Casimir bounds for Fe₄ as a sulfide-bridged cubane

Site 1 is Fe²⁺ (s = 2); sites 2, 3, 4 are Fe³⁺ (s = 5/2). H = Σ J Sᵢ·Sⱼ over 6 bonds (model values, cm⁻¹):
J = 250 on 2–3, 2–4, 3–4
J = 200 on 1–2, 1–3, 1–4
Bound E₀, the lowest of its 1080 energies, by splitting H into solvable pieces.

Bounds are rounded outwards (lower ones down, upper ones up). Gaps come from the printed bounds.

If H is a sum of pieces, E₀ is at least the sum of their lowest eigenvalues. S(A) sums the spins on the sites A, so S(A)² = Σ s(s+1) + 2Σ Sᵢ·Sⱼ. Two such spins of sizes a and b, coupled to c (written a ⊗ b → c), have S(A)·S(B) = [c(c+1) − a(a+1) − b(b+1)]/2. Images are under the 6 symmetries generated by (3 4) and (2 3).

Minimizing each bond, E₀ ≥ −3×200×2×(5/2 + 1) − 3×250×(5/2)×(5/2 + 1) = −10762.5. That would need S₂·S(1,3,4) = −7 − 2×8.75 = −24.5, below its minimum −20.

A star is a site with some of its neighbours. A linear program shares the couplings among stars:
  75 S₁·S(2,3,4) ≥ −75×2×(15/2 + 1) = −1275
  125 S₂·S(1,3,4) ≥ −125×(5/2)×(7 + 1) = −2500; likewise S₃·S(1,2,4) and S₄·S(1,2,3)
Pairs in several pieces get their full J: 125 + 75 = 200 on 1–2; 2×125 = 250 on 2–3 (and pairs equivalent by symmetry). So E₀ ≥ −1275 − 3×2500 = −8775. No weights do better: ⟨Sᵢ·Sⱼ⟩ = −17/3 on 1–2, 1–3, 1–4; −43/6 on 2–3, 2–4, 3–4 obeys all such inequalities at this energy. But it makes S(1,2,3,4)² = 32.25 + 2×(−3×17/3 − 3×43/6) = −44.75, below its minimum 0.75.

Adding triangles and tetrahedra:
  100 S(1,2,3,4)² ≥ 100×(1/2)×(3/2) = 75
  25 S(2,3,4)² ≥ 25×(1/2)×(3/2) = 18.75
Pairs in several pieces get their full J: 200 + 50 = 250 on 2–3. Subtract the squares' s(s+1) terms, 100×6 + 375×8.75 = 3881.25. So E₀ ≥ 75 + 18.75 − 3881.25 = −3787.5. Bicliques such as S(1,2)·S(3,4) gain nothing.

S(A)², S(B)² and S(A)·S(B) commute, so mixed pieces are solvable too, bonded or not:
  200 S₁·S(2,3,4) + 125 S(2,3,4)² is least at 2 ⊗ 3/2 → 1/2: 200×(−4.5) + 125×3.75 = −431.25
Subtract the squares' s(s+1) terms, 375×8.75 = 3281.25. So E₀ ≥ −431.25 − 3281.25 = −3712.5.

Any state's mean energy bounds E₀ from above. A collinear state with 2, 3 down frustrates 1–4, 2–3 and gives −2×1562.5 − 2×1000 + 1000 + 1562.5 = −2562.5. In a coupled state Sᵢ acts as gᵢS(A) (projection theorem), with g = 1 at first. Joining A to B adds the energy K times the product S(A)·S(B), where K = Σ J gᵢgⱼ over the bonds between them:
  S₂ with S₃, 5/2 ⊗ 5/2 → 1: product (2 − 8.75 − 8.75)/2 = −7.75, K = 250, energy −1937.5; g scales by 1/2 and 1/2.
  S(2,3) with S₄, 1 ⊗ 5/2 → 3/2: product (3.75 − 2 − 8.75)/2 = −3.5, K = 2×250×(1/2) = 250, energy −875; g scales by (2 − 3.5)/3.75 = −2/5 and 7/5.
  S₁ with S(2,3,4), 2 ⊗ 3/2 → 1/2: product (0.75 − 6 − 3.75)/2 = −4.5, K = 2×200×(−1/5) + 200×(7/5) = 200, energy −900.
So E₀ ≤ −1937.5 − 875 − 900 = −3712.5, with S = 1/2.

method | certified E₀ | relative gap to −3712.5
6 bonds | ≥ −10762.5 | 190%
+ 16 stars | ≥ −8775.0 | 136%
+ 5 triangles and tetrahedra | ≥ −3787.5 | 2.0%
+ 3 bicliques | ≥ −3787.5 | 2.0%
1 piece as above | ≥ −3712.5 | 0
SDP, ⟨O†O⟩ ≥ 0 for O linear in the spins (2 moments, <0.1 s) | ≥ −3761.3 | 1.3%
SDP, O quadratic (8 moments, <0.1 s) | ≥ −3732.6 | 0.54%
collinear | ≤ −2562.5 | 31%
coupled | ≤ −3712.5 | 0

The bounds meet: E₀ = −3712.5 cm⁻¹ exactly, and the coupled state minimizes every piece of the last split at once.